15 free fermions in a polyomino of 14 squares

· A B C ·
· D E F G
H I J K ·
L M N · ·

A to N are unit squares. Spinless fermions fill the lowest 15 levels λₙ of the continuum −∇² in their union, which has hard walls. Bound each level and the total energy. What would spin change?

Bounds are rounded outwards (lower ones down, upper ones up). Gaps and percentages come from the printed bounds.

With area 14, the Li–Yau bound on the sum is 2π×15²/14 ≥ 100.9. Cutting the region into rectangles, and freeing each side that isn't entirely wall, lowers every level. A rectangle's levels are π² times the sum of (half-waves/length)² along x and y:

piece | size | hard on | levels/π²
ABCDEF | 3×2 | left, top | (1/6)² + (1/4)² = 13/144; (1/2)² + (1/4)² = 5/16; (1/6)² + (3/4)² = 85/144; (5/6)² + (1/4)² = 109/144; (1/2)² + (3/4)² = 13/16; (5/6)² + (3/4)² = 181/144; (7/6)² + (1/4)² = 205/144; too high: (1/6)² + (5/4)² = 229/144
G | 1×1 | right, bottom, top | (1/2)² + 1 = 5/4; too high: (3/2)² + 1 = 13/4
HIJLMN | 3×2 | left, bottom | (1/6)² + (1/4)² = 13/144; (1/2)² + (1/4)² = 5/16; (1/6)² + (3/4)² = 85/144; (5/6)² + (1/4)² = 109/144; (1/2)² + (3/4)² = 13/16; (5/6)² + (3/4)² = 181/144; (7/6)² + (1/4)² = 205/144; too high: (1/6)² + (5/4)² = 229/144
K | 1×1 | right, bottom | (1/2)² + (1/2)² = 1/2; too high: (1/2)² + (3/2)² = 5/2

Hard partitions raise every level:

piece | size | levels/π²
ABCDEFIJK | 3×3 | (1/3)² + (1/3)² = 2/9; (1/3)² + (2/3)² = 5/9; (2/3)² + (1/3)² = 5/9; (2/3)² + (2/3)² = 8/9; (1/3)² + 1 = 10/9; 1 + (1/3)² = 10/9; (2/3)² + 1 = 13/9; 1 + (2/3)² = 13/9; (1/3)² + (4/3)² = 17/9; (4/3)² + (1/3)² = 17/9; 1 + 1 = 2; too high: (2/3)² + (4/3)² = 20/9
G | 1×1 | 1 + 1 = 2; too high: 1 + 2² = 5
HL | 1×2 | 1 + (1/2)² = 5/4; 1 + 1 = 2; too high: 1 + (3/2)² = 13/4
MN | 2×1 | (1/2)² + 1 = 5/4; 1 + 1 = 2; too high: (3/2)² + 1 = 13/4

Crouzeix–Raviart levels μₙ on triangles of diameter at most h give 1/λₙ ≤ 1/μₙ + (0.1893h)² (Liu). This proves λ₁₈ ≥ 20.4, which lets the Lehmann–Goerisch method turn 17 piecewise polynomial Ritz functions into lower bounds. Level by level, there are four lower bounds and two upper ones:

n | ≥ cut | ≥ enclosing 5×4 box | ≥ Liu | ≥ Lehmann | ≤ Ritz | ≤ partitioned
1 | 0.89 | 1.01 | 1.74 | 1.75624 | 1.75625 | 2.20
2 | 0.89 | 2.19 | 3.26 | 3.28299 | 3.28301 | 5.49
3 | 3.08 | 2.86 | 4.98 | 5.03049 | 5.03051 | 5.49
4 | 3.08 | 4.04 | 5.53 | 5.57609 | 5.57611 | 8.78
5 | 4.93 | 4.16 | 7.25 | 7.32250 | 7.32252 | 10.97
6 | 5.82 | 5.94 | 8.43 | 8.52706 | 8.52709 | 10.97
7 | 5.82 | 6.02 | 9.42 | 9.55317 | 9.55323 | 12.34
8 | 7.47 | 6.93 | 10.51 | 10.62052 | 10.62058 | 12.34
9 | 7.47 | 7.13 | 11.98 | 12.14264 | 12.14270 | 14.26
10 | 8.01 | 8.78 | 12.86 | 13.01192 | 13.01200 | 14.26
11 | 8.01 | 9.10 | 13.20 | 13.39967 | 13.39977 | 18.65
12 | 12.33 | 10.26 | 14.28 | 14.49869 | 14.49882 | 18.65
13 | 12.40 | 10.48 | 15.99 | 16.25282 | 16.25305 | 19.74
14 | 12.40 | 11.44 | 16.86 | 17.10732 | 17.10824 | 19.74
15 | 14.05 | 11.86 | 17.90 | 18.21978 | 18.22084 | 19.74

Below, bracketing sums the cut and partitioned columns, and the finer Liu row and the last row sum theirs. The other rows are separate runs. Rows with a polynomial degree use Lehmann–Goerisch and Ritz, on meshes that are plain or graded towards the re-entrant corners. Liu's totals are compared with the last upper bound.

method | size | total ≥ | total ≤ | gap/upper | time
bracketing | 4 and 4 pieces | 106 | 194 | 45% | –
Liu, h = 0.50 | 318 edges | 131.1 | – | 16% | 30 ms
Liu, h = 0.13 | 5304 edges | 154.1 | – | 1.4% | 0.4 s
degree 2 | 95 functions | no bound, as Ritz value 17 is 23.44 | 165.4 | – | 5 ms
degree 3 | 226 functions | 151.5 | 157.2 | 3.6% | 20 ms
degree 3, graded | 634 functions | 154.5 | 156.7 | 1.4% | 30 ms
degree 5, graded | 2976 functions | 156.3019 | 156.3048 | 0.0019% | 0.1 s

With spin ½, the 15 particles can share orbitals.

up, down | lower | upper | share of the polarized energy
14, 1 | 139.83 | 139.85 | 89%
13, 2 | 126.01 | 126.02 | 81%
12, 3 | 114.79 | 114.80 | 73%
11, 4 | 105.86 | 105.87 | 68%
10, 5 | 99.791 | 99.793 | 64%
9, 6 | 95.307 | 95.308 | 61%
8, 7 | 92.717 | 92.719 | 59%